The Neumann gap of a polyomino of 20 squares

· · · · · A · ·
· · · · · B · ·
· · C · · D E ·
· · F · G H I J
· · K L M N O ·
P Q R · S · · ·
· · T · · · · ·

With ∂ψ/∂n = 0 on the boundary of these 20 unit squares, the continuum −∇² has λ₁ = 0. Bound λ₂. Does the Payne–Weinberger bound for convex regions survive?

Bounds are rounded outwards (lower ones down, upper ones up). Widths and ratios come from the printed bounds.

Let m be the mean of ψ on a square. Over adjacent pairs, Σ(m − m′)² ≤ ∫|∇ψ|², and the variance within the squares is at most ∫|∇ψ|²/π². Adding the variances between and within them gives 1/λ₂ ≤ 1/a + 1/π², where a is the gap of the squares' graph Laplacian.

Dropping EI, HN and IO leaves a tree. Join every pair of squares by its path. By Cauchy–Schwarz, 20/a is at most the largest total length of the paths through one link.

link | smaller side | sizes | each side's summed distances to it | total length
GM | ABDEGHIJ | 8, 12 | 18, 30 | 8×12 + 12×18 + 8×30 = 552
LM | CFKLPQRT | 8, 12 | 18, 30 | 8×12 + 12×18 + 8×30 = 552
GH | ABDEHIJ | 7, 13 | 11, 42 | 7×13 + 13×11 + 7×42 = 528
KL | CFKPQRT | 7, 13 | 11, 42 | 7×13 + 13×11 + 7×42 = 528
DH | ABDE | 4, 16 | 4, 58 | 4×16 + 16×4 + 4×58 = 360
KR | PQRT | 4, 16 | 4, 58 | 4×16 + 16×4 + 4×58 = 360
BD | AB | 2, 18 | 1, 75 | 2×18 + 18×1 + 2×75 = 204
QR | PQ | 2, 18 | 1, 75 | 2×18 + 18×1 + 2×75 = 204
FK | CF | 2, 18 | 1, 63 | 2×18 + 18×1 + 2×63 = 180
HI | IJ | 2, 18 | 1, 63 | 2×18 + 18×1 + 2×63 = 180
MN | NO | 2, 18 | 1, 53 | 2×18 + 18×1 + 2×53 = 160
AB | A | 1, 19 | 0, 93 | 19 + 93 = 112
PQ | P | 1, 19 | 0, 93 | 19 + 93 = 112
CF | C | 1, 19 | 0, 81 | 19 + 81 = 100
IJ | J | 1, 19 | 0, 81 | 19 + 81 = 100
DE | E | 1, 19 | 0, 77 | 19 + 77 = 96
RT | T | 1, 19 | 0, 77 | 19 + 77 = 96
NO | O | 1, 19 | 0, 71 | 19 + 71 = 90
MS | S | 1, 19 | 0, 55 | 19 + 55 = 74

So a ≥ 5/138 and λ₂ ≥ 0.0360. The full Laplacian has the diagonal (1, 2, 1, 3, 2, 2, 2, 4, 4, 1, 3, 2, 4, 3, 2, 1, 2, 3, 1, 1). With 0.0664 taken off it, the pivots are 0.934, 0.862, 0.934, 1.77, 1.37, 0.862, 1.93, 2.62, 2.44, 0.524, 1.77, 1.37, 2.53, 1.67, −0.158, 0.934, 0.862, 1.20, 2.01, 0.00027. Only O's is negative, so a > 0.0664 and λ₂ ≥ 0.0659. From above, try a bilinear ψ with these corner values:

  ·   ·   ·   ·   · −19 −19   ·   ·
  ·   ·   ·   ·   · −18 −18   ·   ·
  ·   ·  17  17   · −16 −15 −15   ·
  ·   ·  16  16  −7 −10 −13 −14 −14
  ·   ·  15  12  −1  −8 −11 −13 −15
 24  23  19  13   0  −5 −11 −12   ·
 24  23  20  20  −3  −2   ·   ·   ·
  ·   ·  21  21   ·   ·   ·   ·   ·

Summed from A to T, ∫|∇ψ|² = (6 + 40 + 6 + 118 + 16 + 60 + 262 + 78 + 28 + 10 + 168 + 1020 + 244 + 144 + 16 + 6 + 76 + 186 + 60 + 6)/6 = 425, ∫ψ² = (12324 + 10120 + 9804 + 6616 + 7318 + 7860 + 1648 + 4008 + 5866 + 7060 + 7914 + 1806 + 562 + 2826 + 4978 + 19884 + 16294 + 11748 + 246 + 15132)/36 = 25669/6 and ∫ψ = 2. Without its mean, ψ gives λ₂ ≤ 0.0994. On triangles of diameter h, Crouzeix–Raviart elements with Liu's correction, and conforming linear ones, give these lower and upper bounds:

h | edges | lower | upper | width/upper | time
1 | 138 | 0.074 | 0.101 | 27% | 10 ms
1/2 | 516 | 0.0809 | 0.0912 | 11% | 20 ms
1/4 | 1992 | 0.0837 | 0.0879 | 4.8% | 50 ms
1/8 | 7824 | 0.0848 | 0.0866 | 2.1% | 0.3 s (also bounding λ₃ to λ₆)

The farthest corners are 8 apart across and 3 in height. For a convex region, Payne and Weinberger would give λ₂ ≥ π²/73 = 0.135. Here that is false: it is 1.56 times the upper bound 0.0866, and the bilinear trial state already refutes it.